Envelope bounds from Coulomb and oscillator tangents

(a) A particle in three dimensions has H = −∇² + V with V = r² − 2/(r + 4) (ħ²/2m = 1). E(n, ℓ) is the level with n radial nodes and angular momentum ℓ. Enclose E(0, 1), E(1, 0) and E(1, 2).
(b) As in (a), with V = 4r² − 2/(r + 4).
(c) As in (a), with V = 8r² − 2/(r + 4).

Bounds are rounded outwards (lower ones down, upper ones up). Percentage gaps come from the rounded numbers as printed.

(a) Here V′ = 2r + 2/(r + 4)², and
  (r²V′)′ = 16r/(r + 4)³ + 6r² ≥ 0
  (V′/r)′ = −2(3r + 4)/(r²(r + 4)³) ≤ 0
So V is convex in −1/r and concave in r². It lies above each tangent A − Z/r, with levels A − Z²/(2n + 2ℓ + 2)², and below each tangent B + ω²r², with levels B + ω(4n + 2ℓ + 3).

E(0, 1). The best Coulomb contact solves r³V′ = 8, near r = 1.41. At r = 4/3, Z = r²V′ = 1051/216 and A = V + rV′ = 485/96, so E ≥ 485/96 − (1051/864)² > 3.57. For the oscillator r³V′ = 25/2 near 1.57. At r = 3/2, ω² = V′/(2r) = 371/363 and B = V − rV′/2 = −50/121, so E ≤ −50/121 + 5√(371/363) < 4.65.

E(1, 0). The best Coulomb contact solves r³V′ = 8, near r = 1.41. At r = 3/2, Z = r²V′ = 3339/484 and A = V + rV′ = 3139/484, so E ≥ 3139/484 − (3339/1936)² > 3.51. For the oscillator r³V′ = 49/2 near 1.86. At r = 2, ω² = V′/(2r) = 73/72 and B = V − rV′/2 = −7/18, so E ≤ −7/18 + 7√(73/72) = 7√146/12 − 7/18 < 6.66.

E(1, 2). The best Coulomb contact solves r³V′ = 32, near r = 1.99. At r = 2, Z = r²V′ = 146/9 and A = V + rV′ = 106/9, so E ≥ 106/9 − (73/36)² = 9935/1296 > 7.66. For the oscillator r³V′ = 121/2 near 2.34. At r = 5/2, ω² = V′/(2r) = 853/845 and B = V − rV′/2 = −62/169, so E ≤ −62/169 + 11√(853/845) < 10.69.

The bounds, and their gap as a share of the state's kinetic energy, are
level | lower | upper | numerical (uncertified) | kinetic energy (uncertified) | gap
E(0, 1) | 3.57 | 4.65 | 4.634 | 2.52 | 43%
E(1, 0) | 3.51 | 6.66 | 6.641 | 3.52 | 89%
E(1, 2) | 7.66 | 10.69 | 10.671 | 5.53 | 55%

(b) Here V′ = 8r + 2/(r + 4)², and
  (r²V′)′ = 16r/(r + 4)³ + 24r² ≥ 0
  (V′/r)′ = −2(3r + 4)/(r²(r + 4)³) ≤ 0
So V is convex in −1/r and concave in r².

E(0, 1). The best Coulomb contact solves r³V′ = 8, near r = 0.998. At r = 1, Z = r²V′ = 202/25 and A = V + rV′ = 292/25, so E ≥ 292/25 − (101/50)² = 18999/2500 > 7.5. For the oscillator r³V′ = 25/2 near 1.12. At r = 6/5, ω² = V′/(2r) = 16349/4056 and B = V − rV′/2 = −145/338, so E ≤ −145/338 + 5√(16349/4056) < 9.7.

E(1, 0). The best Coulomb contact solves r³V′ = 8, near r = 0.998. At r = 1, Z = r²V′ = 202/25 and A = V + rV′ = 292/25, so E ≥ 292/25 − (101/50)² = 18999/2500 > 7.5. For the oscillator r³V′ = 49/2 near 1.32. At r = 4/3, ω² = V′/(2r) = 4123/1024 and B = V − rV′/2 = −27/64, so E ≤ −27/64 + 7√(4123/1024) < 13.7.

E(1, 2). The best Coulomb contact solves r³V′ = 32, near r = 1.41. At r = 4/3, Z = r²V′ = 4123/216 and A = V + rV′ = 2021/96, so E ≥ 2021/96 − (4123/1728)² > 15.3. For the oscillator r³V′ = 121/2 near 1.66. At r = 5/3, ω² = V′/(2r) = 5807/1445 and B = V − rV′/2 = −117/289, so E ≤ −117/289 + 11√(5807/1445) < 21.7.

The bounds, and their gap as a share of the state's kinetic energy, are
level | lower | upper | numerical (uncertified) | kinetic energy (uncertified) | gap
E(0, 1) | 7.5 | 9.7 | 9.60 | 5.02 | 44%
E(1, 0) | 7.5 | 13.7 | 13.61 | 7.02 | 88%
E(1, 2) | 15.3 | 21.7 | 21.64 | 11.0 | 58%

(c) Here V′ = 16r + 2/(r + 4)², and
  (r²V′)′ = 16r/(r + 4)³ + 48r² ≥ 0
  (V′/r)′ = −2(3r + 4)/(r²(r + 4)³) ≤ 0
So V is convex in −1/r and concave in r².

E(0, 1). The best Coulomb contact solves r³V′ = 8, near r = 0.840. At r = 4/5, Z = r²V′ = 18557/2250 and A = V + rV′ = 27023/1800, so E ≥ 27023/1800 − (18557/9000)² > 10.7. For the oscillator r³V′ = 25/2 near 0.939. At r = 1, ω² = V′/(2r) = 201/25 and B = V − rV′/2 = −11/25, so E ≤ −11/25 + 5√(201/25) = √201 − 11/25 < 13.8.

E(1, 0). The best Coulomb contact solves r³V′ = 8, near r = 0.840. At r = 4/5, Z = r²V′ = 18557/2250 and A = V + rV′ = 27023/1800, so E ≥ 27023/1800 − (18557/9000)² > 10.7. For the oscillator r³V′ = 49/2 near 1.11. At r = 1, ω² = V′/(2r) = 201/25 and B = V − rV′/2 = −11/25, so E ≤ −11/25 + 7√(201/25) = 7√201/5 − 11/25 < 19.5.

E(1, 2). The best Coulomb contact solves r³V′ = 32, near r = 1.19. At r = 5/4, Z = r²V′ = 55325/1764 and A = V + rV′ = 32819/882, so E ≥ 32819/882 − (55325/14112)² > 21.8. For the oscillator r³V′ = 121/2 near 1.39. At r = 3/2, ω² = V′/(2r) = 2912/363 and B = V − rV′/2 = −50/121, so E ≤ −50/121 + 11√(2912/363) = 4√546/3 − 50/121 < 30.8.

The bounds, and their gap as a share of the state's kinetic energy, are
level | lower | upper | numerical (uncertified) | kinetic energy (uncertified) | gap
E(0, 1) | 10.7 | 13.8 | 13.73 | 7.09 | 44%
E(1, 0) | 10.7 | 19.5 | 19.40 | 9.92 | 89%
E(1, 2) | 21.8 | 30.8 | 30.73 | 15.6 | 58%